Which occupied and virtual blocks of T1 and T2 matter: 10 electrons in 7 orbitals of tert-butyl chloride

tert-butyl chloride (C₄H₉Cl, SMILES CC(C)(C)Cl, with its heavy atoms numbered from the left). Bond lengths in Å: C1–C2 1.52; C2–Cl 1.81. We keep 10 electrons in 7 localized RHF/6-31G orbitals, and freeze the other 40. Filled in the mean field: 1 = s(Cl), 2 = σ(C1–C2), 3 = σ(C2–Cl), 4 = px(Cl), 5 = pz(Cl). Empty: 6 = σ*(C2–Cl), 7 = σ*(C1–C2).

H = Σ h_pq E_pq + ½ Σ (pq|rs)(E_pq E_rs − δ_qr E_ps), where E_pq = a_p†a_q + b_p†b_q, and a and b annihilate up and down electrons. Our bounds are for this finite model, defined by these rounded integrals, with h_pq = h_qp, (pq|rs) = (qp|rs) = (rs|pq) and all others zero. Repulsion integrals under 10 were replaced by their mean field. All energies are in millihartree.
h11 = −4621, h22 = −3520, h33 = −4471, h44 = −4105, h55 = −4108, h66 = −3545, h77 = −2557, h12 = 7, h13 = −334, h15 = 22, h16 = 157, h23 = −129, h24 = 21, h25 = 36, h26 = −158, h27 = 307, h35 = 25, h36 = 320, h37 = 41, h47 = 20, h57 = 45, h67 = 149
(11|11) = 610, (11|22) = 215, (11|33) = 418, (11|44) = 518, (11|55) = 518, (11|66) = 369, (11|77) = 212, (22|22) = 692, (22|33) = 360, (22|44) = 234, (22|55) = 236, (22|66) = 424, (22|77) = 629, (33|33) = 584, (33|44) = 432, (33|55) = 432, (33|66) = 516, (33|77) = 357, (44|44) = 524, (44|55) = 466, (44|66) = 369, (44|77) = 230, (55|55) = 524, (55|66) = 369, (55|77) = 232, (66|66) = 542, (66|77) = 426, (77|77) = 620
(13|13) = 37, (14|14) = 104, (15|15) = 104, (16|16) = 42, (23|23) = 13, (26|26) = 24, (27|27) = 154, (34|34) = 30, (35|35) = 30, (36|36) = 131, (37|37) = 12, (45|45) = 29, (46|46) = 15, (56|56) = 15, (67|67) = 26
(11|13) = −16, (11|16) = 35, (11|26) = 17, (11|27) = −23, (11|36) = −114, (11|47) = −10, (11|57) = −17, (11|67) = −16, (22|12) = −10, (22|13) = 12, (22|15) = −11, (22|16) = −39, (22|23) = 11, (22|27) = −15, (22|35) = −13, (22|36) = 108, (22|37) = −26, (22|57) = 13, (33|13) = 52, (33|16) = −57, (33|23) = 23, (33|26) = 27, (33|27) = −75, (33|67) = −18, (44|13) = 25, (44|16) = −11, (44|26) = 17, (44|27) = −27, (44|36) = −92, (44|57) = −12, (44|67) = −15, (55|13) = 25, (55|16) = −11, (55|26) = 17, (55|27) = −26, (55|36) = −92, (55|57) = −14, (55|67) = −15, (66|13) = 23, (66|16) = −45, (66|23) = 18, (66|26) = 15, (66|27) = −108, (66|36) = 70, (77|13) = 11, (77|16) = −39, (77|36) = 111, (77|37) = −22, (77|57) = 13
(13|16) = −36, (13|36) = −12, (14|34) = 27, (14|46) = −15, (15|35) = 27, (15|56) = −15, (16|27) = 13, (16|36) = −15, (23|26) = 16, (23|27) = −12, (23|37) = −10, (23|67) = −15, (26|37) = −13, (26|67) = −23, (27|36) = −46, (34|46) = −19, (35|56) = −19, (37|67) = 15

We want the energy E of the lowest singlet to within 0.03, using only some blocks of the three-index conditions. A block takes each factor from one class of the mean field's orbitals: occupied (o), {1,2,3,4,5}; virtual (v), {6,7}. The variational 2-RDM (two-electron reduced density matrix) lower bound, or bootstrap, is a semidefinite program. Its unknowns are the one- and two-body moments (expectation values), and it minimizes ⟨H⟩ under conditions that the true state meets. The moments that it finds, the minimizer, need not be those of any state. They can be taken real, and averaged over spin rotations. We start with the sum rules ⟨N⟩ = 10, ⟨E_pq N⟩ = 10⟨E_pq⟩ and ⟨S²⟩ = 0, and with ⟨O†O⟩ ≥ 0 for every O that removes two electrons (the P condition), adds two (Q) or moves one (G). At each step we try further conditions, shortlist them, and from that list keep the cheapest that meets the target, or else the cheapest that gains at least half as much as the best. A new block can be a matrix of its own, or share one with other blocks, which adds the entries between them. If it joins the last matrix that we kept, we count only the rise in cost.

For orbital 1, say, α1 = a1†a1, β1 = b1†b1, α1′ = 1 − α1, n1 = E11, m1 = 2 − n1, S1 is its spin, and z1 projects on zero occupation. A configuration lists the number of electrons in each orbital. The upper bound comes from a trial state, here the lowest singlet eigenvector, at −24126.059. Its main configurations, with their weights rounded down, are 2222200 97.8%, 2202220 0.97%, 2022202 0.68%, 2112211 0.17%, 1212220 0.11%, 2212210 0.04%. Numbers are computed in floating point unless they are called proved. Proved bounds are rounded outwards. Unproved energies and gains can be off by 1 in their last digit, as we round them so that they add up. Working uses the printed numbers, an expectation value given without working uses the unrounded moments, and a 0 may be a small number rounded.

Step 1. P, Q and G give −24127.160, which leaves a gap of 1.101. We show a few of the moments, rounded, in units of 10⁻⁴. We mostly pick ones that differ a lot from the trial state's, or that a test below depends on.
moment | meaning | trial state | minimizer
z2 | σ(C1–C2) empty | 71 | 79
m2n6 | holes in σ(C1–C2) times electrons in σ*(C2–Cl) | 33 | 73
m3n7 | holes in σ(C2–Cl) times electrons in σ*(C1–C2) | 24 | 55
n6n7 | electrons in σ*(C2–Cl) times electrons in σ*(C1–C2) | 25 | 69
E63² | a pair from σ(C2–Cl) to σ*(C2–Cl) | −1971 | −2027
E72² | a pair from σ(C1–C2) to σ*(C1–C2) | −1661 | −1718
E32E76 | electrons from σ(C1–C2) to σ(C2–Cl) and from σ*(C2–Cl) to σ*(C1–C2) | 134 | 175
Against the trial state, the minimizer changes the terms of H that move no electrons by +1.50. Among the others, it saves most on moving a pair from σ(C1–C2) to σ*(C1–C2) (−0.88), then a pair from σ(C2–Cl) to σ*(C2–Cl) (−0.73), then two electrons from σ(C1–C2) and σ(C2–Cl) to σ*(C2–Cl) and σ*(C1–C2) (−0.56).
With K = n6 + n7 electrons excited, ⟨K(K − 1)⟩/⟨K⟩ would be 1 for double excitations alone. It is 1.01 in the trial state and 1.24 in the minimizer, whose excitations come in larger bunches.

To find the numbered tests, we scan thousands of simple three-index inequalities at the minimizer, and pick a few that it breaks, favouring short ones with a large estimated gain.

Erdahl's T1 condition is ⟨O†O + OO†⟩ ≥ 0 for any sum O of products of three annihilators. The three-body terms cancel.
(1) This tests the amplitude for moving two electrons from σ(C1–C2) and σ*(C2–Cl) to σ(C2–Cl) and σ*(C1–C2) with the T1 operators u = a2b3a7, v = b2a3a7 and w = a2b2a6, writing (u,v) for ⟨u†v + vu†⟩.
(u,u) = ⟨α2β3α7 + α2′β3′α7′⟩ = ⟨α7 + α2′β3′ − α2′α7 − β3′α7⟩ = 85 + 17 − 85 − 15 = 2
(v,v) = ⟨β2α3α7 + β2′α3′α7′⟩ = ⟨α7 + β2′α3′ − β2′α7 − α3′α7⟩ = 85 + 17 − 78 − 12 = 12
(w,w) = ⟨α2β2α6 + α2′β2′α6′⟩ = ⟨α6 + α2′β2′ − α2′α6 − β2′α6⟩ = 137 + 79 − 16 − 21 = 179
(u,v) = ⟨−a2†b3†b2a3⟩ = −5
(u,w) = ⟨a7†b3†b2a6⟩ = 34
(v,w) = ⟨−a3†a7†a6a2⟩ = −54
For O = 2u − 2v − w, (O,O) = 4(2) + 4(12) + 179 − 8(−5) − 4(34) + 4(−54) = −77, which is impossible. The trial state gives 36.

T2 is like T1, but for products of a creator followed by two annihilators.
(2) This tests the amplitude for moving two electrons from σ(C1–C2) and σ*(C2–Cl) to σ(C2–Cl) and σ*(C1–C2) with the T2 operators u = b2†a2a7, v = b2†a3a6 and w = b3†a2a6.
(u,u) = ⟨α2β2′α7 + α2′β2α7′⟩ = ⟨α2′ − α2′β2′ − α2′α7 + β2′α7⟩ = 86 − 79 − 85 + 78 = 0
(v,v) = ⟨β2′α3α6 + β2α3′α6′⟩ = ⟨α3′ − β2′α3′ + β2′α6 − α3′α6⟩ = 121 − 17 + 21 − 121 = 4
(w,w) = ⟨α2β3′α6 + α2′β3α6′⟩ = ⟨α2′ − α2′β3′ − α2′α6 + β3′α6⟩ = 86 − 17 − 16 + 114 = 167
(u,v) = ⟨a2†a7†a6a3⟩ = 0
(u,w) = ⟨−a7†b3†b2a6⟩ = −34
(v,w) = ⟨−a3†b3†b2a2⟩ = −14
For O = 5u + v + w, (O,O) = 25(0) + 4 + 167 + 10(0) + 10(−34) + 2(−14) = −197, which is impossible. The trial state gives 32.

A condition's cost is its number of Lagrange multipliers: one for an equation or inequality, and r(r + 1)/2 for each spin block with r rows, which makes 3724 for P, Q and G. Its least eigenvalue is that of its matrix at the current minimizer, in the moments' units, with a row for each distinct product of operators. Its gain is the rise in the bound when we add it and solve again.
condition | cost | least eigenvalue | gain
T1 on ooo | 875 | 9795 | 0.000
T1 on oov | 1485 | −11 | 0.552
T1 on ovv | 225 | −13 | 0.523
T1 on vvv | 3 | 9804 | 0.000
T2 on o†oo | 9150 | −0.26 | 0.001
T2 on o†ov | 6325 | −14 | 0.690
T2 on o†vv | 225 | 9791 | 0.000
T2 on v†oo | 1485 | 9784 | 0.000
T2 on v†ov | 1030 | −13 | 0.596
T2 on v†vv | 39 | 3.1 | 0.000
We keep T1 on ovv, and the gap falls to 0.578.

Step 2.
moment | meaning | trial state | minimizer
m2n6 | holes in σ(C1–C2) times electrons in σ*(C2–Cl) | 33 | 66
m3n7 | holes in σ(C2–Cl) times electrons in σ*(C1–C2) | 24 | 38
n6n7 | electrons in σ*(C2–Cl) times electrons in σ*(C1–C2) | 25 | 60
E32E76 | electrons from σ(C1–C2) to σ(C2–Cl) and from σ*(C2–Cl) to σ*(C1–C2) | 134 | 157
E62E73 | electrons from σ(C1–C2) to σ*(C2–Cl) and from σ(C2–Cl) to σ*(C1–C2) | −20 | 71
⟨K(K − 1)⟩/⟨K⟩ is 1.17, against 1.01 in the trial state.

(3) This tests the amplitude for moving two electrons from σ(C1–C2) and σ*(C2–Cl) to σ(C2–Cl) and σ*(C1–C2) with the T1 operators u = a2b3a7, v = a2b2a6 and w = a3b3a6.
(u,u) = ⟨α2β3α7 + α2′β3′α7′⟩ = ⟨α7 + α2′β3′ − α2′α7 − β3′α7⟩ = 81 + 13 − 80 − 12 = 2
(v,v) = ⟨α2β2α6 + α2′β2′α6′⟩ = ⟨α6 + α2′β2′ − α2′α6 − β2′α6⟩ = 139 + 73 − 15 − 18 = 179
(w,w) = ⟨α3β3α6 + α3′β3′α6′⟩ = ⟨α6 + α3′β3′ − α3′α6 − β3′α6⟩ = 139 + 104 − 119 − 112 = 12
(u,v) = ⟨a7†b3†b2a6⟩ = 28
(u,w) = ⟨a2†a7†a6a3⟩ = 1
(v,w) = ⟨a3†b3†b2a2⟩ = 18
For O = 6u − v + w, (O,O) = 36(2) + 179 + 12 − 12(28) + 12(1) − 2(18) = −97, which is impossible. The trial state gives 51.

(4) This tests the amplitude for moving two electrons from σ(C1–C2) and σ*(C2–Cl) to σ(C2–Cl) and σ*(C1–C2) with the T2 operators u = b7†a2a7 and v = b6†a3a7.
(u,u) = ⟨α2α7β7′ + α2′α7′β7⟩ = ⟨α7 − α2′α7 + α2′β7 − α7β7⟩ = 81 − 80 + 73 − 71 = 3
(v,v) = ⟨α3β6′α7 + α3′β6α7′⟩ = ⟨α7 + α3′β6 − α3′α7 − β6α7⟩ = 81 + 112 − 7 − 19 = 167
(u,v) = ⟨−a3†b7†b6a2⟩ = −28
For O = 6u + v, (O,O) = 36(3) + 167 + 12(−28) = −61, which is impossible. The trial state gives 18.4.

From here on we list a block on its own only if its least eigenvalue is negative, and among the six lowest for single blocks. We try only a few shared matrices: up to five that add a block to the last matrix that we kept and, from step 3, up to two that pair new blocks of the other type, T1 or T2. Where there are more to choose from, we compare their least eigenvalues, and favour low ones. We solve with 12 conditions, and list 7.
condition | cost | least eigenvalue | gain
T1 on oov | 1485 | −4.5 | 0.134
T2 on o†oo | 9150 | −0.26 | 0.007
T2 on o†ov | 6325 | −4.4 | 0.197
T2 on v†ov | 1030 | −4.4 | 0.087
T1 on ovv and ooo in one matrix | 1725 | −4.8 | 0.269
T1 on ovv and oov in one matrix | 2585 | −6.6 | 0.285
T1 on ovv and vvv in one matrix | 43 | −1.9 | 0.032
We keep T1 on ovv and ooo in one matrix, and the gap falls to 0.309.

Step 3. The unit is now 10⁻⁵.
moment | meaning | trial state | minimizer
m2n6 | holes in σ(C1–C2) times electrons in σ*(C2–Cl) | 327 | 564
m2n7 | holes in σ(C1–C2) times electrons in σ*(C1–C2) | 3001 | 3073
n6n7 | electrons in σ*(C2–Cl) times electrons in σ*(C1–C2) | 251 | 482
S6·S7 | spin correlation of σ*(C2–Cl) and σ*(C1–C2) | −90 | −121
E62E73 | electrons from σ(C1–C2) to σ*(C2–Cl) and from σ(C2–Cl) to σ*(C1–C2) | −203 | 396

(5) This tests the amplitude for moving a pair from σ(C1–C2) to σ(C2–Cl) with the T1 operators u = a2b2a7, v = a2b6a7 and w = a3b3a7.
(u,u) = ⟨α2β2α7 + α2′β2′α7′⟩ = ⟨α7 + α2′β2′ − α2′α7 − β2′α7⟩ = 822 + 721 − 807 − 730 = 6
(v,v) = ⟨α2β6α7 + α2′β6′α7′⟩ = ⟨α2′ − α2′β6 − α2′α7 + β6α7⟩ = 849 − 160 − 807 + 161 = 43
(w,w) = ⟨α3β3α7 + α3′β3′α7′⟩ = ⟨α7 + α3′β3′ − α3′α7 − β3′α7⟩ = 822 + 1004 − 67 − 108 = 1651
(u,v) = ⟨−b6†b2α2′ + b6†b2α7⟩ = −(−13) + 11 = 24
(u,w) = ⟨a3†b3†b2a2⟩ = 149
(v,w) = ⟨a2†b6†b3a3⟩ = 24
For O = 11u − 4v − w, (O,O) = 121(6) + 16(43) + 1651 − 88(24) − 22(149) + 8(24) = −2133, which is impossible. The trial state gives 882.

(6) This tests the amplitude for moving an electron from σ(C1–C2) to σ*(C1–C2) with the T2 operators u = b7†a2a7, v = b6†a2a6 and w = b6†a6a7.
(u,u) = ⟨α2α7β7′ + α2′α7′β7⟩ = ⟨α7 − α2′α7 + α2′β7 − α7β7⟩ = 822 − 807 + 730 − 714 = 31
(v,v) = ⟨α2α6β6′ + α2′α6′β6⟩ = ⟨α6 − α2′α6 + α2′β6 − α6β6⟩ = 1358 − 122 + 160 − 1216 = 180
(w,w) = ⟨α6β6′α7 + α6′β6α7′⟩ = ⟨β6 − α6β6 + α6α7 − β6α7⟩ = 1358 − 1216 + 80 − 161 = 61
(u,v) = ⟨−a6†b7†b6a7⟩ = −81
(u,w) = ⟨−a6†b7†b6a2⟩ = −40
(v,w) = ⟨−a7†a2α6 + a7†a2β6⟩ = −70 + 110 = 40
For O = 3u + v + w, (O,O) = 9(31) + 180 + 61 + 6(−81) + 6(−40) + 2(40) = −126, which is impossible. The trial state gives 47.

We solve with 12 conditions, and list 8.
condition | cost | least eigenvalue | gain
T1 on oov | 1485 | −17 | 0.019
T2 on o†oo | 9150 | −3.7 | 0.003
T2 on o†ov | 6325 | −12 | 0.028
T2 on v†ov | 1030 | −23 | 0.042
T1 on ovv, ooo and oov in one matrix | 4785 | −51 | 0.167
T1 on ovv, ooo and vvv in one matrix | 123 | −12 | 0.021
T2 on o†ov and v†ov in one matrix | 12355 | −41 | 0.160
T2 on o†oo and o†ov in one matrix | 30475 | −31 | 0.069
We keep T1 on ovv, ooo and oov in one matrix, and the gap falls to 0.142.

Step 4. The unit is now 10⁻⁶.
moment | meaning | trial state | minimizer
z4 | px(Cl) empty | 96 | 109
m2m4 | holes in σ(C1–C2) times holes in px(Cl) | 7 | 218
m4n7 | holes in px(Cl) times electrons in σ*(C1–C2) | 9 | 229
E34E42 | electrons from px(Cl) to σ(C2–Cl) and from σ(C1–C2) to px(Cl) | 0 | −32
E72E63 | electrons from σ(C1–C2) to σ*(C1–C2) and from σ(C2–Cl) to σ*(C2–Cl) | 73770 | 75914
Against the trial state, the minimizer changes the terms of H that move no electrons by +0.382. Among the others, it saves most on moving two electrons from σ(C1–C2) and σ(C2–Cl) to σ*(C2–Cl) and σ*(C1–C2) (−0.199), then a pair from σ(C1–C2) to σ*(C1–C2) (−0.082), then a pair from σ(C2–Cl) to σ*(C2–Cl) (−0.064).

(7) This tests the amplitude for moving an electron from σ(C1–C2) to σ(C2–Cl) with the T2 operators u = b4†a2a4 and v = b4†a3a4.
(u,u) = ⟨α2α4β4′ + α2′α4′β4⟩ = ⟨β4′ + α2′α4′ − α2′β4′ − α4′β4′⟩ = 117 + 45 − 63 − 109 = −10, which is already impossible
(v,v) = ⟨α3α4β4′ + α3′α4′β4⟩ = ⟨β4′ + α3′α4′ − α3′β4′ − α4′β4′⟩ = 117 + 2 − 4 − 109 = 6
(u,v) = ⟨−a3†a2α4′ + a3†a2β4′⟩ = −(−3) + 10 = 13
For O = u − v, (O,O) = −10 + 6 − 2(13) = −30, which is impossible. The trial state gives 1.3.

We solve with 10 conditions, and list 6.
condition | cost | least eigenvalue | gain
T2 on o†oo | 9150 | −20 | 0.003
T2 on o†ov | 6325 | −26 | 0.002
T2 on v†ov | 1030 | −12 | 0.002
T1 on ovv, ooo, oov and vvv in one matrix | 223 | −98 | 0.021
T2 on o†ov and v†oo in one matrix | 13810 | −73 | 0.021
T2 on v†oo and v†ov in one matrix | 4915 | −44 | 0.020
The last addition has cut the gain of T2 on v†ov from 0.042 to 0.002. We keep T1 on ovv, ooo, oov and vvv in one matrix, and the gap falls to 0.121.

Step 5. The unit is now 10⁻⁵.
moment | meaning | trial state | minimizer
m2m4 | holes in σ(C1–C2) times holes in px(Cl) | 1 | 20
m4n7 | holes in px(Cl) times electrons in σ*(C1–C2) | 1 | 22
m5n7 | holes in pz(Cl) times electrons in σ*(C1–C2) | 2 | 21
E63² | a pair from σ(C2–Cl) to σ*(C2–Cl) | −19715 | −19769
E72E63 | electrons from σ(C1–C2) to σ*(C1–C2) and from σ(C2–Cl) to σ*(C2–Cl) | 7377 | 7556

We solve with 8 conditions, and list 5.
condition | cost | least eigenvalue | gain
T2 on o†oo | 9150 | −1.8 | 0.002
T2 on o†ov | 6325 | −0.95 | 0.003
T2 on v†ov | 1030 | −0.15 | 0.000
T2 on o†ov and v†oo in one matrix | 13810 | −6.4 | 0.027
T2 on o†ov and v†ov in one matrix | 12355 | −3.9 | 0.015
We keep T2 on o†ov and v†ov in one matrix, and the gap falls to 0.106.

Step 6.
moment | meaning | trial state | minimizer
m2m4 | holes in σ(C1–C2) times holes in px(Cl) | 1 | 12
m4n7 | holes in px(Cl) times electrons in σ*(C1–C2) | 1 | 12
m5n7 | holes in pz(Cl) times electrons in σ*(C1–C2) | 2 | 13
E63² | a pair from σ(C2–Cl) to σ*(C2–Cl) | −19715 | −19770
E72E63 | electrons from σ(C1–C2) to σ*(C1–C2) and from σ(C2–Cl) to σ*(C2–Cl) | 7377 | 7531

We solve with 8 conditions, and list 5.
condition | cost | least eigenvalue | gain
T2 on o†oo | 9150 | −0.25 | 0.001
T2 on o†ov, v†ov and o†oo in one matrix | 30150 | −2.2 | 0.015
T2 on o†ov, v†ov and o†vv in one matrix | 3375 | −13 | 0.023
T2 on o†ov, v†ov and v†oo in one matrix | 9885 | −13 | 0.032
T2 on o†ov, v†ov and v†vv in one matrix | 1299 | −0.48 | 0.001
We keep T2 on o†ov, v†ov and o†vv in one matrix, and the gap falls to 0.083.

Step 7.
moment | meaning | trial state | minimizer
n7 | electrons in σ*(C1–C2) | 1614 | 1628
m2m3 | holes in σ(C1–C2) times holes in σ(C2–Cl) | 231 | 214
S2·S7 | spin correlation of σ(C1–C2) and σ*(C1–C2) | −112 | −116
E72² | a pair from σ(C1–C2) to σ*(C1–C2) | −16613 | −16656
E72E63 | electrons from σ(C1–C2) to σ*(C1–C2) and from σ(C2–Cl) to σ*(C2–Cl) | 7377 | 7507
Against the trial state, the minimizer changes the terms of H that move no electrons by +0.235. Among the others, it saves most on moving two electrons from σ(C1–C2) and σ(C2–Cl) to σ*(C2–Cl) and σ*(C1–C2) (−0.113), then a pair from σ(C1–C2) to σ*(C1–C2) (−0.065), then a pair from σ(C2–Cl) to σ*(C2–Cl) (−0.043).

We solve with 6 conditions, and list 3.
condition | cost | least eigenvalue | gain
T2 on o†ov, v†ov, o†vv and o†oo in one matrix | 32900 | −13 | 0.046
T2 on o†ov, v†ov, o†vv and v†oo in one matrix | 10985 | −7.6 | 0.038
T2 on o†ov, v†ov, o†vv and v†vv in one matrix | 1469 | −1.6 | 0.003
We keep T2 on o†ov, v†ov, o†vv and v†oo in one matrix, and the gap falls to 0.045.

We stop here, at our limit of seven steps.

T2′ extends T2 by letting each of its two squares add its own single annihilators, on any of the same orbitals, to O.
These seven additions cost 33673, and fall short of the target. Leaving out each matrix in turn would lose 0.001 and 0.076. For comparison, P, Q and G would leave 0.121 with all of T1 at a cost of 6958, or 0.004 with all of T2′ at a cost of 74781.

For the conditions that we kept, the Lagrange multipliers write H as a constant plus terms with nonnegative expectation values (a sum-of-squares certificate, too long to print). Rounding them and the trial state, checking in exact arithmetic and rounding the result outwards proves −24126.105 ≤ E ≤ −24126.059.
Evaluating the certificate in the trial state shows where the remaining gap is, rounded so as to add up: 0.001 in P, 0.006 in Q, 0.023 in G, 0.001 in T1 on ovv, ooo, oov and vvv in one matrix and 0.014 in T2 on o†ov, v†ov, o†vv and v†oo in one matrix.